The hyperfine ground state of a donor with 29 nuclei

A spin 1/2, S₁, has H = Σ A S₁·I (model values, MHz) with 1 × ³¹P (I = 1/2, A = 50), 2 × ²⁹Si (I = 1/2, A = 30), 2 × ²⁹Si (I = 1/2, A = 24), 6 × ²⁹Si (I = 1/2, A = 20), 6 × ²⁹Si (I = 1/2, A = 8) and 12 × ²⁹Si (I = 1/2, A = 5). Bound the lowest energy E₀.

Bounds are rounded outwards (lower ones down, upper ones up), term by term in the sums for δ. Errors come from the printed bounds.

E₀ is at least the sum of the minima of H's parts, and for spins a ≤ b a dot product lies between −a(b+1) and ab. Nucleus by nucleus, E₀ ≥ −50×(1/2)×(1/2 + 1) − 2×30×(1/2)×(1/2 + 1) − 2×24×(1/2)×(1/2 + 1) − 6×20×(1/2)×(1/2 + 1) − 6×8×(1/2)×(1/2 + 1) − 12×5×(1/2)×(1/2 + 1) = −289.5.

Call the groups' total spins S₂ to S₇. A star of bonds has no sign problem, so by Perron–Frobenius the ground state has each at its largest size, K = 1/2 for S₂, 2×1/2 = 1 for S₃, 2×1/2 = 1 for S₄, 6×1/2 = 3 for S₅, 6×1/2 = 3 for S₆ and 12×1/2 = 6 for S₇. Lieb–Mattis gives its total spin, S = |1/2 + 1 + 1 + 3 + 3 + 6 − 1/2| = 14. The collinear state gives E₀ ≤ −(1/2)×(50×1/2 + 30×1 + 24×1 + 20×3 + 8×3 + 5×6) = −96.5, and group by group E₀ ≥ −50×(1/2)×(1/2 + 1) − 30×(1/2)×(1 + 1) − 24×(1/2)×(1 + 1) − 20×(1/2)×(3 + 1) − 8×(1/2)×(3 + 1) − 5×(1/2)×(6 + 1) = −165.

Slice the couplings into nested layers, each with one coupling to a sum of spins S(…):
  20 S₁·S₂ ≥ −20×(1/2)×(1/2 + 1) = −15
  6 S₁·S(2,3) ≥ −6×(1/2)×(3/2 + 1) = −7.5
  4 S₁·S(2,3,4) ≥ −4×(1/2)×(5/2 + 1) = −7
  12 S₁·S(2,3,4,5) ≥ −12×(1/2)×(11/2 + 1) = −39
  3 S₁·S(2…6) ≥ −3×(1/2)×(17/2 + 1) = −14.25
  5 S₁·S(2…7) ≥ −5×(1/2)×(29/2 + 1) = −38.75
So E₀ ≥ −121.5.

For spin 1/2 and A > 0 the ground state has every group up and the central spin down, mixed with single flip-flops. Its energy is −ΣAK/2 − δ, where the secular equation reads δ = Σ A²K/(2ΣAK + 2δ − A). Here 2ΣAK = 386 and A²K = 50²×1/2 = 1250, 30²×1 = 900, 24²×1 = 576, 20²×3 = 1200, 8²×3 = 192, 5²×6 = 150. The right side falls with δ, so upper and lower bounds alternate, starting from half the largest A:
  δ ≤ 25 gives δ ≥ 1250/386 + 900/406 + 576/412 + 1200/416 + 192/428 + 150/431 ≥ 3.23 + 2.21 + 1.39 + 2.88 + 0.44 + 0.34 = 10.49
  δ ≥ 10.49 gives δ ≤ 1250/356.98 + 900/376.98 + 576/382.98 + 1200/386.98 + 192/398.98 + 150/401.98 ≤ 3.51 + 2.39 + 1.51 + 3.11 + 0.49 + 0.38 = 11.39
  δ ≤ 11.39 gives δ ≥ 1250/358.78 + 900/378.78 + 576/384.78 + 1200/388.78 + 192/400.78 + 150/403.78 ≥ 3.484 + 2.376 + 1.496 + 3.086 + 0.479 + 0.371 = 11.292
  δ ≥ 11.292 gives δ ≤ 1250/358.584 + 900/378.584 + 576/384.584 + 1200/388.584 + 192/400.584 + 150/403.584 ≤ 3.486 + 2.378 + 1.498 + 3.089 + 0.48 + 0.372 = 11.303
So E₀ ≥ −(386/4 + 11.303) = −107.803, and E₀ ≤ −107.792.

From above, couple spins of sizes a and b to c (a ⊗ b → c), step by step. In a coupled state Sᵢ acts as gᵢS(X) (projection theorem), with g = 1 at first. Joining X to Y adds the energy G times the product S(X)·S(Y), where G = Σ A gᵢgⱼ over the bonds between them:
  Align S(2,3,4,5) to 11/2: g = 1/11 for spin 1/2, 2/11 for spin 1 and 6/11 for spin 3.
  Align S(6,7) to 9: g = 1/3 for spin 3 and 2/3 for spin 6.
  S₁ with S(2,3,4,5), 1/2 ⊗ 11/2 → 5: product (30 − 0.75 − 35.75)/2 = −3.25, G = 50×(1/11) + 30×(2/11) + 24×(2/11) + 20×(6/11) = 278/11, energy −1807/22; g scales by (0.75 − 3.25)/30 = −1/12 and 13/12.
  S(1…5) with S(6,7), 5 ⊗ 9 → 14: product (210 − 30 − 90)/2 = 45, G = 8×(−1/12)×(1/3) + 5×(−1/12)×(2/3) = −0.5, energy −22.5.
So E₀ ≤ −1807/22 − 22.5 = −1151/11, with S = 14.

Diagonalizing 7 states certifies −107.7996 ≤ E₀ ≤ −107.7995 MHz. Measured from the upper end, and relative to the 11.2995 that it gains below the collinear state, the errors are 1608% for nuclei, 506% for groups, 121% for layers, 0.031% for δ's lower bound on E₀ and 28% for the coupled state. At total Sᶻ = 14, ⟨Sᶻ⟩ ≈ −0.443 for S₁, 0.482 for S₂, 0.988 for S₃, 0.993 for S₄, 2.985 for S₅, 2.998 for S₆ and 5.998 for S₇, which add up to it apart from rounding.